Casimir bounds for a Heisenberg magnet on two squares that share a corner

Site i has spin sᵢ and spin vector Sᵢ (ħ = 1). Enclose the lowest eigenvalue E₀ of
  (a) H = S₁·S₂ + S₁·S₃ + S₂·S₄ + S₃·S₄ + S₄·S₅ + S₄·S₆ + S₅·S₇ + S₆·S₇, with all spins 1
  (b) H = −S₁·S₂ − S₁·S₃ + 2S₂·S₄ + 2S₃·S₄ + 2S₄·S₅ + 2S₄·S₆ − S₅·S₇ − S₆·S₇, with all spins 1/2

(a) Giving each term its own lowest eigenvalue, E₀ ≥ −16. Larger blocks can do better, and the addition of angular momenta solves some of them.

If the spins of two groups of sites add up to p ≥ q, the scalar product of their spin vectors is at least −q(p + 1). Allowing stars (a site with some of its neighbours), write H as the sum of the left sides in
  S₁·(S₂ + S₃) ≥ −1·3 = −3
  S₄·(S₂ + S₃ + S₅ + S₆) ≥ −1·5 = −5
  S₇·(S₅ + S₆) ≥ −3
So E₀ ≥ −11. Allowing bipartite blocks (two groups with every bond between them) gains nothing.

For an upper bound, take the state with
  S₂ + S₃ + S₅ + S₆ (spin 4) and S₁ + S₄ + S₇ (spin 3) coupled to spin 1 up, with scalar product −15 and ⟨S₁ᶻ⟩ = ⟨S₄ᶻ⟩ = ⟨S₇ᶻ⟩ = −1/2, ⟨S₂ᶻ⟩ = ⟨S₃ᶻ⟩ = ⟨S₅ᶻ⟩ = ⟨S₆ᶻ⟩ = 5/8
In a group of sites at its largest spin p, Sᵢ acts as sᵢ/p times the group's spin, and an inner bond gives sᵢsⱼ. The moments follow from a rule: if spins p and q are coupled to total spin S with Sᶻ = S, the first has the mean z component [S(S+1) + p(p+1) − q(q+1)]/(2S + 2). This gives ⟨H⟩ = −5/4 − 5/4 − 5/4 − 5/4 − 5/4 − 5/4 − 5/4 − 5/4 = −10.

Hence −11 ≤ E₀ ≤ −10, a gap of 10% of the trial energy's depth below the spectrum's mean (at 0). Numerically (uncertified) E₀ ≈ −10.6892, so the upper bound has 69% of the slack.

(b) Term by term, E₀ ≥ −7.

Allowing stars, write H as the sum of the left sides in
  −S₁·S₂ ≥ −1/4
  −S₁·S₃ ≥ −1/4
  −S₅·S₇ ≥ −1/4
  −S₆·S₇ ≥ −1/4
  2S₄·(S₂ + S₃ + S₅ + S₆) ≥ −2·(1/2)·3 = −3
So E₀ ≥ −4. Allowing bipartite blocks gains nothing.

For an upper bound, take the state with
  S₂ + S₃ + S₅ + S₆ (spin 2) and S₄ coupled to spin 3/2 down, with scalar product −3/2 and ⟨S₂ᶻ⟩ = ⟨S₃ᶻ⟩ = ⟨S₅ᶻ⟩ = ⟨S₆ᶻ⟩ = −9/20, ⟨S₄ᶻ⟩ = 3/10
  S₁ᶻ = S₇ᶻ = −1/2
A bond between separate factors of the state gives ⟨Sᵢᶻ⟩⟨Sⱼᶻ⟩. This gives ⟨H⟩ = −(−1/2)·(−9/20) − (−1/2)·(−9/20) + 2·(−3/8) + 2·(−3/8) + 2·(−3/8) + 2·(−3/8) − (−9/20)·(−1/2) − (−9/20)·(−1/2) = −39/10 = −3.9.

Hence −4 ≤ E₀ ≤ −3.9, a gap of 2.6% of the trial energy's depth below the spectrum's mean (at 0). Numerically E₀ ≈ −3.9221, so the lower bound has 78% of the slack.